Density-matrix conditions for a 12-site piece of the triangular lattice in the Hubbard model

The sites, with one orbital each, lie on a triangular grid:

   1
 2   3   4   5
           6   7
 8   9  10  11
  12

The 17 nearest-neighbour bonds are 1–2–…–7, 8–9–10–11, 1–3, 4–6, 5–7, 6–10, 6–11, 7–11, 8–12 and 9–12. The Hamiltonian is H = −t Σ hᵢⱼ + Σ εᵢnᵢ + U Σ nᵢ↑nᵢ↓, where hᵢⱼ = Σσ (c†ᵢσ cⱼσ + h.c.) hops along a bond. Here t = 1 and U = 12, so energies are in units of t. The site energy εᵢ is 1 on site 6, and 0 elsewhere.

We bound E₀, the lowest energy of this finite lattice model with 11 electrons and any spin, by minimizing ⟨H⟩ under conditions that every two-electron density matrix obeys. The dual solutions are verified in interval arithmetic.

Bounds are rounded outwards (lower ones down, upper ones up). Gaps, gains and their percentages come from the printed numbers.

The one-electron levels are −3.050, −2.214, −2.042, −1, −0.263, 0.539, 1 (twice), 1.112, 1.675, 1.786 and 2.456, so 11 free electrons leave an open shell, with one in the orbital at 0.539. The best determinant found gives E₀ ≤ −3.679 and a Lanczos vector of spin 1/2 over 731,808 determinants gives E₀ ≤ −5.070, a correlation energy of 1.391.

Averaged over spin rotations and the eight permutations of the sites that preserve H, the one- and two-electron density matrices have 1528 distinct entries, which fix ⟨H⟩ and are tied by ⟨Σnᵢ⟩ = 11 and ⟨c†c(Σnᵢ − 11)⟩ = 0. Condition D asks for ⟨A†A⟩ ≥ 0 for every combination A of products cc, which gives blocks of 78 singlet and 66 triplet pairs. Alone, it lets all 55 electron pairs take the ground state of two electrons with the one-body terms divided by 10. That energy is at least −0.5384 for a singlet and −0.5265 for a triplet, so E₀ ≥ 55×(−0.5384) = −29.6120. This puts 9.37 electrons in one orbital.

Q does the same for c†c†, and G for c†c less a constant, with 144 charge and 144 spin operators. T1 and T2 ask for ⟨A†A + AA†⟩ ≥ 0 with A made of ccc or of c†cc, in which three-electron terms cancel. Here their terms lie on at most two sites or on one of the 23 connected triples. Symmetry splits the blocks further.

conditions | largest block | seconds | E₀ ≥ | gap/correlation energy
DQ | 33 | 2.4 | −11.416 | 456%
DG | 54 | 4.7 | −7.383 | 166%
DQG | 54 | 5.5 | −7.099 | 146%
DQG + T1 | 68 | 6.1 | −6.143 | 77%
DQG + T2 terms within a bond | 54 | 5.0 | −6.637 | 113%
DQG + T2 terms on any two sites | 150 | 7.2 | −6.040 | 70%
DQG + T1 + T2 | 210 | 14 | −5.690 | 45%
DQG at Sᶻ = ½, without the spin average | 107 | 62 | −7.002 | 139%

The optima found violate the missing conditions by these lowest eigenvalues, for A with a unit vector of coefficients over distinct products of spin orbitals.

optimum | Q (singlet, triplet) | G (charge, spin) | T1 (spin ½, 3/2) | T2 (spin ½, 3/2)
D | −4.1, −4.1 | −12, −42 | −3.7, −2.8 | −21, −20
DQ | imposed | −0.89, −1.2 | −0.17, −0.10 | −1.1, −1.1
DG | −0.080, −0.039 | imposed | −0.10, −0.058 | −0.15, −0.099
DQG | imposed | imposed | −0.11, −0.062 | −0.15, −0.092
DQG + T1 | imposed | imposed | imposed | −0.071, −0.088

A most violated T2 operator at the DQG optimum has 1%, 74% and 25% of its weight on one, two and three sites. Of the 1.409 that T1 and T2 gain together, T1 alone brings 68% and T2 within bonds 33%. Taking one block out of DQG lowers its unrounded bound by 1.805 for D's singlets, 0.631 for G's spin block, 0.274 for Q's singlets, 0.110 for G's charge block and 0.007 for D's triplets, and by under 0.001 for Q's triplets. Some of the uncertified optimal moments compare with the symmetry-averaged trial state's as follows.

moment | DQ | DQG | all five | trial state
⟨n₁⟩ | 0.928 | 0.939 | 0.968 | 0.990
⟨n₃⟩ | 0.916 | 0.925 | 0.951 | 0.982
⟨n₄⟩ | 0.930 | 0.917 | 0.918 | 0.914
⟨n₅⟩ | 0.920 | 0.916 | 0.894 | 0.886
⟨n₆⟩ | 0.831 | 0.801 | 0.693 | 0.576
⟨n₁↑n₁↓⟩ | 0.006 | 0.010 | 0.014 | 0.015
⟨n₃↑n₃↓⟩ | 0.007 | 0.012 | 0.022 | 0.018
⟨n₄↑n₄↓⟩ | 0.009 | 0.015 | 0.023 | 0.022
⟨n₅↑n₅↓⟩ | 0.007 | 0.014 | 0.018 | 0.020
⟨n₆↑n₆↓⟩ | 0.002 | 0.009 | 0.015 | 0.015
⟨h₁₂⟩ | 1.121 | 0.621 | 0.508 | 0.645
⟨h₁₃⟩ | 0.695 | 0.534 | 0.402 | 0.193
⟨h₃₄⟩ | 0.887 | 0.583 | 0.610 | 0.522
⟨h₄₅⟩ | 0.783 | 0.585 | 0.577 | 0.564
⟨h₄₆⟩ | 0.673 | 0.578 | 0.571 | 0.551
⟨S₁·S₂⟩ | −1.507 | −0.419 | −0.368 | −0.711
⟨S₁·S₃⟩ | −0.549 | −0.240 | −0.173 | −0.005
⟨S₃·S₄⟩ | −0.833 | −0.288 | −0.369 | −0.397
⟨S₄·S₅⟩ | −0.633 | −0.245 | −0.277 | −0.322
natural occupation 5 | 1.676 | 1.210 | 1.142 | 1.203
natural occupation 6 | 0.571 | 0.759 | 0.807 | 0.971
natural occupation 7 | 0.367 | 0.628 | 0.714 | 0.734

As the electron number N varies, the first three rungs give these lower bounds.

N | best determinant | trial spin | E₀ ≤ | DQ | DG | DQG | last gap/correlation energy
7 | −7.923 | 1/2 | −11.029 | −14.154 | −11.807 | −11.649 | 20%
8 | −7.248 | 0 | −10.481 | −14.634 | −11.677 | −11.439 | 30%
9 | −6.406 | 1/2 | −9.241 | −14.406 | −11.092 | −10.696 | 51%
10 | −5.044 | 0 | −7.230 | −13.402 | −9.796 | −9.273 | 93%
11 | −3.679 | 1/2 | −5.070 | −11.416 | −7.383 | −7.099 | 146%
12 | −1.148 | 0 | −1.946 | −7.234 | −3.127 | −2.956 | 127%
13 | 9.024 | 1/2 | 7.956 | 2.002 | 3.411 | 5.715 | 210%